Building the Kantorovich potential of four electrons on 12 sites of a square lattice

A finite lattice model has four electrons, at most one per site. The sites are A (1,0), B (2,0), C (3,0), D (0,1), E (1,1), F (2,1), G (3,1), H (0,2), J (1,2), K (2,2), L (3,2), M (2,3):

    A B C
  D E F G
  H J K L
      M

The Coulomb pair energy 36/r is rounded to w = 36, 25, 18, 16, 13, 12, 11, 10 at squared distances r² = 1, 2, 4, 5, 8, 9, 10, 13. The mean occupations are ρ = A 0.4, B 0.2, C 0.5, D 0.5, E 0.4, F 0.5, G 0.2, H 0.2, J 0.1, K 0.5, L 0.3, M 0.2. A plan is a mixture of configurations (lists of occupied sites) with these means, and V is the least mean repulsion of any plan. No quantum state with these occupations has less.

The pair energies are
   B  C  D  E  F  G  H  J  K  L  M
A 36 18 25 36 25 16 16 18 16 13 11
B    36 16 25 36 25 13 16 18 16 12
C       11 16 25 36 10 13 16 18 11
D          36 18 12 36 25 16 11 13
E             36 18 25 36 25 16 16
F                36 16 25 36 25 18
G                   11 16 25 36 16
H                      36 18 12 16
J                         36 18 25
K                            36 36
L                               25

Given any potential u on the sites, call a configuration's repulsion minus its sum of u its net energy. If c is the lowest of the 495 net energies, averaging gives V ≥ c + Σ u_i ρ_i. Start from the Fermi–Amaldi potential, 3/4 of Σ_{j≠i} w_ij ρ_j, rounded: u = A 58, B 70, C 49, D 51, E 72, F 71, G 68, H 54, J 71, K 63, L 57, M 51. The lowest are BDGJ, BGHM, BGJM, with c = 110 − 70 − 51 − 68 − 71 = −150, so V ≥ −150 + 241.8 = 91.8.

If every lowest configuration has at most k electrons in a set S, but ρ(S) > k, raising u on S by δ gains δ(ρ(S) − k), until a fuller configuration ties. Each step scans many sets for an S with a large gain. It lists the configurations that are lowest, then one that ties with them soonest and its present net energy.
1. S = ACDEFK has ρ = 2.8 but gets at most 1 from BDGJ, BGHM, BGJM. AGHK has 2 there, at 102 − 58 − 68 − 54 − 63 = −141, so δ = 9. Now u = (67, 70, 58, 60, 81, 80, 68, 54, 71, 72, 57, 51), c = −159, V ≥ 108.
2. S = CDEFL has ρ = 2.2 but gets at most 1 from AGHK, BDGJ. BDJL has 2 there, at 102 − 70 − 60 − 71 − 57 = −156, so δ = 3. Now u = (67, 70, 61, 63, 84, 83, 68, 54, 71, 72, 60, 51), c = −162, V ≥ 111.6.
3. S = AEFKLM has ρ = 2.3 but gets at most 2 from BDGJ, BDJL, CDFM, CEHL. ACEK has 3 there, at 127 − 67 − 61 − 84 − 72 = −157, so δ = 5. Now u = (72, 70, 61, 63, 89, 88, 68, 54, 71, 77, 65, 56), c = −172, V ≥ 113.1.
4. S = BFK has ρ = 1.2 but gets at most 1 from ACEK, AEGM, AFHL, AFJL, CDFM, CEFM, CEHL. BEGK has 2 there, at 136 − 70 − 89 − 68 − 77 = −168, so δ = 4. Now u = (72, 74, 61, 63, 89, 92, 68, 54, 71, 81, 65, 56), c = −176, V ≥ 113.9.
5. S = DKL has ρ = 1.3 but gets at most 1 from ACEK, AFHL, AFJL, BEGK, CDFM, CEFM. ACDK has 2 there, at 102 − 72 − 61 − 63 − 81 = −175, so δ = 1. Now u = (72, 74, 61, 64, 89, 92, 68, 54, 71, 82, 66, 56), c = −177, V ≥ 114.2.
6. S = DEHJ has ρ = 1.2 but gets 1 from ACDK, ACEK, ADFL, AFHL, AFJL, BEGK, CDFK, CDFM. BEHL has 2 there, at 107 − 74 − 89 − 54 − 66 = −176, so δ = 1. Now u = (72, 74, 61, 65, 90, 92, 68, 55, 72, 82, 66, 56), c = −178, V ≥ 114.4.

The lowest configurations can now be mixed into ρ, and such a plan attains the bound:
probability | configuration | repulsion | sum of u
0.2 | AFHL | 25 + 16 + 13 + 16 + 25 + 12 = 107 | 285
0.2 | BEGK | 25 + 25 + 18 + 18 + 25 + 25 = 136 | 314
0.2 | CDEK | 11 + 16 + 16 + 36 + 16 + 25 = 120 | 298
0.2 | CDFM | 11 + 25 + 11 + 18 + 13 + 18 = 96 | 274
0.1 | ACDK | 18 + 25 + 16 + 11 + 16 + 16 = 102 | 280
0.1 | AFJL | 25 + 18 + 13 + 25 + 25 + 18 = 124 | 302
Hence V = 0.2·107 + 0.2·136 + 0.2·120 + 0.2·96 + 0.1·102 + 0.1·124 = 114.4, which is 47.15 below the mean field, Σ_{i<j} w_ij ρ_i ρ_j = 161.55. Relative to that 47.15, the gap was 48% initially, 14% after step 1, 2.8% after step 3 and 0.42% after step 5.

Since c doesn't depend on ρ, the same u is a tangent bound for every other density:
charge moved | tangent bound | exact | an optimal plan
0.1 from G to K | 114.4 + 0.1·14 = 115.8 | 116.2 | 0.2 CDFM + 0.1 ACEK + 0.1 ADGK + 0.1 AFHL + 0.1 AFJL + 0.1 BEHK + 0.1 BEKL + 0.1 CDEK + 0.1 CDFK
0.1 from J to A | 114.4 + 0.1·0 = 114.4 | 114.4 | 0.2 AFHL + 0.2 BEGK + 0.2 CDFM + 0.1 ACDK + 0.1 ACEK + 0.1 ADFL + 0.1 CDEK
0.4 from E to K | 114.4 − 0.4·8 = 111.2 | 116.7 | 0.3 CDFK + 0.2 BDKL + 0.1 ACKM + 0.1 AFJL + 0.1 AGHK + 0.1 AGKM + 0.1 CFHK
0.4 from K to B | 114.4 − 0.4·8 = 111.2 | 116.3 | 0.3 ACDF + 0.2 BEGM + 0.2 BEHL + 0.1 ACFJ + 0.1 BCDK + 0.1 BDFL